The best shape of cluster for the ionic Hubbard model on the square lattice of plaquettes at n = 3/2

Spin-½ electrons move on an infinite two-dimensional lattice with sites A, B, C and D in each cell. Each cell's bonds, with the far end's cell offset in brackets, are of two types:
  α (in plaquettes): A–B, A–C, B–D, C–D, with t = 1
  β (between plaquettes): B–A(1,0), D–C(1,0), C–A(0,1), D–B(0,1), with t = 0.5
Each site has four bonds.

  H = −Σ_bonds t T_ij + Σ_sites [U d_i + ε n_i],

with T_ij = Σ_σ (c†_iσ c_jσ + h.c.), n_i = n_i↑ + n_i↓ and d_i = n_i↑ n_i↓. Here U = 8; ε = −1 on A and D; ε = 1 on B and C. There are n = 3/2 electrons per site, or 6 per cell, and e is the ground-state energy per site.

Which of these clusters of six sites gives the highest lower bound on e? Sites are named by position, so B10 is site B of cell (1,0).
  (a) B01 D01 B02 C10 A11 A12
  (b) B00 B01 A10 C10 D10 A11
  (c) A01 B01 C10 A11 B11 C11
  (d) B01 D01 B02 C10 A11 C11
  (e) B00 D00 A10 C10 D10 B11
  (f) A00 B00 C00 D00 A01 C10
  (g) A00 B00 C00 D00 A01 C01
  (h) A00 B00 C00 D00 B01 D01
  (i) A00 B00 C00 D00 A01 B01

Bounds are rounded outwards (lower ones down, upper ones up). Gaps come from the printed numbers.

Averaging a ground state over the lattice's symmetries keeps its energy and gives equivalent terms equal means. The equivalent sites are A ~ D and B ~ C. So if a cluster operator h has the same total coefficient, for each type of term, as one cell of H − μ Σ n_i, then 4e − 6μ = ⟨h⟩, which is at least the lowest level λ of h over all sectors of particle number and Sᶻ. Each bound has its own best μ, and a cluster's means refer to a mixture of the lowest states of h with the right density. A cell has four α bonds and four β bonds, so with the sites numbered as listed, equal weights are:
cluster | bonds | shape | weight of a bond (α, β) | of a site (A, B)
(a) | α 12, β 15 23 36 45 | path | 4, 1 | 2/3, 2/3
(b) | α 34 45, β 13 26 46 | tree | 2, 4/3 | 2/3, 2/3
(c) | α 12 45 46, β 24 34 | tree | 4/3, 2 | 1, 1/2
(d) | α 12 56, β 15 23 26 45 | 4-ring, two dangling sites | 2, 1 | 1, 1/2
(e) | α 12 34 45, β 13 24 56 | 4-ring, two dangling sites | 4/3, 4/3 | 2/3, 2/3
(f) | α 12 13 24 34, β 35 46 | 4-ring, two dangling sites | 1, 2 | 2/3, 2/3
(g) | α 12 13 24 34 56, β 35 | 4-ring, two dangling sites | 4/5, 4 | 2/3, 2/3
(h) | α 12 13 24 34 56, β 45 | 4-ring, two dangling sites | 4/5, 4 | 2/3, 2/3
(i) | α 12 13 24 34 56, β 35 46 | two 4-rings | 4/5, 2 | 2/3, 2/3

Upper bounds come from trial states. Uncorrelated sites, filled at random so as to minimize just the on-site terms, have energy 3.5. A Hartree–Fock state (local spins up to 0.40, hardly any net spin) gives e ≤ 3.0837. Separate strips holding 7/8 of the bonds, in matrix-product states of bond dimension 120, give e ≤ 3.0326. A gap is the distance from a lower bound to 3.0326, relative to the energy 3.5 − 3.0326 = 0.4674 gained over the uncorrelated sites.

Each bound is at its best μ. N lists the particle numbers in one optimal mixture, with uncertified probabilities.
cluster | equal weights | optimized weights | gap | N | seconds
(a) | 2.2654 | 2.6789 | 76% | 9 | 0.7
(b) | 2.6167 | 2.7667 | 57% | 8 (0.006), 9 (0.988), 10 (0.006) | 0.5
(c) | 2.7855 | 2.8716 | 34% | 8 (0.26), 9 (0.74) | 0.6
(d) | 2.7310 | 2.7504 | 60% | 8 (0.35), 9 (0.65) | 0.4
(e) | 2.7429 | 2.7967 | 50% | 8 (0.01), 9 (0.98), 10 (0.01) | 0.6
(f) | 2.7809 | 2.8753 | 34% | 9 | 0.6
(g) | 2.7207 | 2.7992 | 50% | 9 | 0.5
(h) | 2.7356 | 2.8393 | 41% | 8 (0.01), 9 (0.98), 10 (0.01) | 0.6
(i) | 2.8409 | 2.9002 | 28% | 9 | 0.5

Cluster (i) is best either way. Reweighting helps (a) most, by 0.4135.

The weights of (a), at μ = 9.27, round to
  h = −4 T_12 − 0.87 T_15 − 0.84 T_23 − 0.12 T_36 − 0.17 T_45 + 12.63 d_2 + 3.27 d_5 + 0.1 d_6 + 13.65 d_1 + 2.3 d_3 + 0.05 d_4 − 16.72 n_2 − 3.67 n_5 − 0.15 n_6 − 14.1 n_1 − 2.34 n_3 − 0.1 n_4.
With 0, 1, 2, … electrons the lowest levels are about 0.00, −19.66, −34.82, −38.84, −42.11, −44.12, −44.63, −44.78, −44.875, −44.905, −44.903, −44.56, −42.16. The proved minimum gives e ≥ [−44.9047 + 9.27 × 6]/4 ≥ 2.6788. A separate certificate, not shown, has less rounded coefficients, and its own minimum over all particle numbers gives 2.6789.

The weights of (f), at μ = 8.57, round to
  h = −0.41 T_12 − 0.61 T_13 − 1.1 T_24 − 1.88 T_34 − 0.68 T_35 − 1.32 T_46 + 2.9 d_1 + 12.23 d_4 + 0.87 d_5 + 4.28 d_2 + 9.5 d_3 + 2.22 d_6 − 3.04 n_1 − 14.94 n_4 − 1.16 n_5 − 3.83 n_2 − 8.93 n_3 − 2.38 n_6.
The levels are about 0.00, −15.70, −25.67, −30.21, −33.63, −36.57, −38.32, −39.43, −39.85, −39.920, −39.879, −38.66, −36.56. The proved minimum gives e ≥ [−39.9203 + 8.57 × 6]/4 ≥ 2.8749. A separate certificate with less rounded coefficients gives 2.8753.

For (i), at μ = 8.55, h is the sum over rows of the coefficient times the average of the operators.
operators | equal share | mean at equal shares (uncertified) | optimized coefficient, rounded
T_ij on α bonds, total −4:
  T_12 | 1/5 | 0.73 | −0.28
  T_13 | 1/5 | 0.50 | −0.7
  T_24 | 1/5 | 0.49 | −1.37
  T_34 | 1/5 | 0.76 | −1.38
  T_56 | 1/5 | 0.77 | −0.27
T_ij on β bonds, total −2:
  T_35 | 1/2 | 0.74 | −0.68
  T_46 | 1/2 | 0.69 | −1.32
d_i on A and D, total 16:
  d_1 | 1/3 | 0.78 | 2.55
  d_4 | 1/3 | 0.68 | 11.05
  d_5 | 1/3 | 0.72 | 2.4
d_i on B and C, total 16:
  d_2 | 1/3 | 0.23 | 3.55
  d_3 | 1/3 | 0.34 | 9.13
  d_6 | 1/3 | 0.31 | 3.32
n_i on A and D, total −19.1:
  n_1 | 1/3 | 1.77 | −2.8
  n_4 | 1/3 | 1.67 | −13.67
  n_5 | 1/3 | 1.71 | −2.63
n_i on B and C, total −15.1:
  n_2 | 1/3 | 1.22 | −3.46
  n_3 | 1/3 | 1.33 | −8.38
  n_6 | 1/3 | 1.29 | −3.26
The levels are about 0.00, −14.33, −23.49, −28.53, −31.79, −34.91, −37.54, −39.04, −39.64, −39.700, −39.64, −38.41, −36.40. The proved minimum gives e ≥ [−39.7002 + 8.55 × 6]/4 ≥ 2.8999. A separate certificate with less rounded coefficients gives 2.9002. Equal weights let ⟨T_56⟩ exceed ⟨T_24⟩ by 0.28, and the optimum brings both to about 0.65.

The gap 0.1324 of (i) splits among the terms of H by the difference of their uncertified means:
term | coefficient per site | mean in the bound | in the best trial state | part of the gap
T_ij on α bonds | −1 | 0.6502 | 0.7029 | −0.053
T_ij on β bonds | −0.5 | 0.6308 | 0.1483 | 0.241
d_i on A and D | 4 | 0.7099 | 0.7483 | 0.154
d_i on B and C | 4 | 0.3076 | 0.2651 | −0.170
n_i on A and D | −0.5 | 1.7041 | 1.7439 | −0.020
n_i on B and C | 0.5 | 1.2959 | 1.2561 | −0.020

Two shapes can share H, each adding its own λ. Pairing (i) with (c) gives 2.9025, and pairing it with (a), (b), (d), (e), (f), (g) or (h) gains nothing at this precision.

Result: 2.9025 ≤ e ≤ 3.0326, a gap of 28%. The lower bound comes from pairing (i) with (c), by a separate certificate that is not shown. The best mean-field energy found, 3.0837, is too high by 0.0511 to 0.1812.

With U set to zero, the optimized bounds become (a) −1.5210, (b) −1.4911, (c) −1.3393, (d) −1.4585, (e) −1.4519, (f) −1.3425, (g) −1.4431, (h) −1.3703 and (i) −1.3071, so the lead is unchanged.